Exactly solvable pieces for the SU(4) Heisenberg model on an eight-coordinated hexagonal net, J = (1, 1/3, 2/3)

SU(4) spins, each with four colours, sit on an infinite eight-coordinated hexagonal net. Its 3D cell has six sites (A1 to A6), and A6(1,1,0) is A6 shifted by (1,1,0) cells. Each cell's 24 bonds form three symmetry classes:
class 1, J₁ = 1: A1–A6, A1–A6(1,1,0), A2–A4, A2–A4(−1,0,0), A3–A5, A3–A5(0,−1,0) (making chains)
class 2, J₂ = 1/3: A1–A2, A1–A2(1,1,0), A1–A3, A1–A3(0,1,0), A2–A3(0,0,1), A2–A3(−1,0,1), A4–A5(0,0,1), A4–A5(0,−1,1), A4–A6, A4–A6(1,0,0), A5–A6, A5–A6(1,1,0) (making separate nets)
class 3, J₃ = 2/3: A1–A6(1,0,0), A1–A6(0,1,0), A2–A4(0,1,0), A2–A4(−1,−1,0), A3–A5(1,0,0), A3–A5(−1,−1,0) (making chains)
H = Σ J Pᵢⱼ counts each bond once, and Pᵢⱼ swaps two sites' colours. Bound the ground-state energy per site, e.

Decimal bounds are rounded outwards (lower ones down, upper ones up). Gaps and percentages come from the printed numbers.

Let pₖ be the mean of ⟨P⟩ over class k. The classes have 1, 2 and 1 bonds per site, so e = p₁ + (2/3)p₂ + (2/3)p₃. An operator inequality on a small piece, averaged over its symmetry copies, constrains p₁, p₂ and p₃ in any state. Minimizing e under such constraints gives a lower bound. A piece's sites are numbered as listed. The sum C of all swaps within a set equals Σ (column − row) over the boxes of its Young diagram, which has at most four rows, and subsets' diagrams combine by the Littlewood–Richardson rule. Diagrams are given by row lengths, in the order of the C terms.

Single bonds allow −1 ≤ p₁, p₂, p₃ ≤ 1, so e ≥ −7/3, with the optimum p = (−1, −1, −1).

Stars.
(a) On the four-arm star {A1, A6, A6(1,0,0), A6(0,1,0), A6(1,1,0)}, P₁₂+P₁₃+P₁₄+P₁₅ = C(1…5) − C(2…5) has minimum −3, at [2,1³] [2,1,1] (C = −5, −2), and next −2, for example at [2,2,1] [2,2] (C = −2, 0). Its bonds 1–2, 1–5 (class 1) and 1–3, 1–4 (class 3) give 2p₁ + 2p₃ ≥ −3, which the last optimum's −4 violates.
(b) On the eight-arm star {A1, A2, A3, A6, A3(0,1,0), A6(1,0,0), A6(0,1,0), A2(1,1,0), A6(1,1,0)}, P₁₂+P₁₃+P₁₄+P₁₅+P₁₆+P₁₇+P₁₈+P₁₉ = C(1…9) − C(2…9) has minimum −3, at [3,3,2,1] [3,3,2] (C = −3, 0), [4,2,2,1] [4,2,2] (C = −1, 2), [4,3,1,1] [4,3,1] (C = 1, 4) and others, and next −2. Its bonds 1–4, 1–9 (class 1), 1–2, 1–3, 1–5, 1–8 (class 2) and 1–6, 1–7 (class 3) give 2p₁ + 4p₂ + 2p₃ ≥ −3, which the last optimum's −8 violates.
By p₁ ≥ −1, (a) and (b), e = (1/3)p₁ + (1/6)(2p₁ + 2p₃) + (1/6)(2p₁ + 4p₂ + 2p₃) ≥ −1/3 − 1/2 − 1/2 = −4/3, now at p = (−1, 0, −1/2).

Complete multipartite pieces.
(c) On the complete bipartite graph of 2 + 3 sites {A1, A1(0,1,0), A3(0,1,0), A6(0,1,0), A6(1,1,0)}, P₁₃+P₁₄+P₁₅+P₂₃+P₂₄+P₂₅ = C(1…5) − C(3…5) − C(1,2) has minimum −4, at [2,1³] [2,1] [1,1] (C = −5, 0, −1), and next −3, for example at [2,1³] [1³] [2] (C = −5, −3, 1). Its bonds 1–5, 2–4 (class 1), 1–3, 2–3 (class 2) and 1–4, 2–5 (class 3) give 2p₁ + 2p₂ + 2p₃ ≥ −4, which the last optimum's −3 satisfies.
They gain nothing, as p = (−1, 0, −1/2) still satisfies all 7 inequalities kept for these pieces. The others aren't listed here.

Trial states give upper bounds.
A group of n sites, antisymmetrized in n colours, has P = −1 inside. Between groups of n and m sites with s colours in common, ⟨P⟩ = s/(nm).
Colour {A1, A1(1,1,0), A6(1,1,0)} with 1,2,3, {A2, A2(−1,0,0), A4(−1,0,0)} with 1,2,4, {A3, A3(0,−1,0), A5(0,−1,0)} with 2,3,4, {A4, A2(1,0,0), A4(1,0,0)} with 1,3,4, {A5, A3(0,1,0), A5(0,1,0)} with 1,2,4 and {A6, A1(−1,−1,0), A6(−1,−1,0)} with 2,3,4, and repeat by (2,1,0), (1,2,0) and (0,0,1). Then p₁ = (12 × (−1) + 6 × 2/9)/18 = −16/27, p₂ = (32 × 2/9 + 4 × 1/3)/36 = 19/81 and p₃ = 2/9, so e ≤ −70/243 < −0.2880.
Colour {A1, A6, A1(−1,−1,0), A6(−1,−1,0)} with 1,2,3,4, {A2, A4, A2(0,−1,0), A4(−1,−1,0)} with 1,2,3,4 and {A3, A5, A3(0,1,0), A5(0,1,0)} with 1,2,3,4, and repeat by (1,2,0), (1,1,−1) and (1,0,0). Then p₁ = (8 × (−1) + 4 × 1/4)/12 = −7/12, p₂ = 1/4 and p₃ = (2 × (−1) + 10 × 1/4)/12 = 1/24, so e ≤ −7/18 < −0.3888.
Random colours have e = 7/12, and the second state gains 35/36 on that.

Each row keeps the pieces above it, except in the last column. Gaps run from the exact fractions above to the −7/18 of the second state, relative to that gain.
pieces added | inequalities kept for these pieces (the strongest for each left side) | e ≥ | gap | e ≥ from these and single bonds
single bonds | 6 | −2.3334 | 200% | −2.3334
stars | 18 | −1.3334 | 97% | −1.3334
complete multipartite pieces | 7 | −1.3334 | 97% | −1.6667
The last column also rests on:
  for complete multipartite pieces, e = (1/3)p₁ + (1/3)(2p₁ + 2p₂ + 2p₃) ≥ −1/3 − 4/3 = −5/3
Of the inequalities kept in all rows together, 22 aren't printed above, as no bound in the table needs them.

So −1.3334 ≤ e ≤ −0.3888. The second state leaves slack 5/12 in p₁ ≥ −1, 23/12 in (a) and 35/12 in (b). Multiplied by 1/3, 1/6 and 1/6, that is 15%, 34% and 51% of the gap of 17/18. With e ≤ −7/18, the inequalities above force p₁ ≤ 0.667.

Varying J₂ alone also uses:
  4p₂ ≥ −3, from equal weights on the four-arm star {A1, A2, A3, A3(0,1,0), A2(1,1,0)}
  2p₁ + 4p₂ ≥ −3, from equal weights on the six-arm star {A1, A2, A3, A6, A3(0,1,0), A2(1,1,0), A6(1,1,0)}
  4p₁ + 4p₂ ≥ −4, from equal weights on the complete bipartite graph of 2 + 4 sites {A1, A5, A3, A6, A3(0,1,0), A6(1,1,0)}
The bound is then a broken line:
J₂ | optimal p | e ≥
0 to 5/6 | (−1, 0, −1/2) | −4/3
5/6 to 1 | (−1/2, −1/2, 0) | −1/2 − J₂
1 to 2 | (0, −3/4, 0) | −(3/2)J₂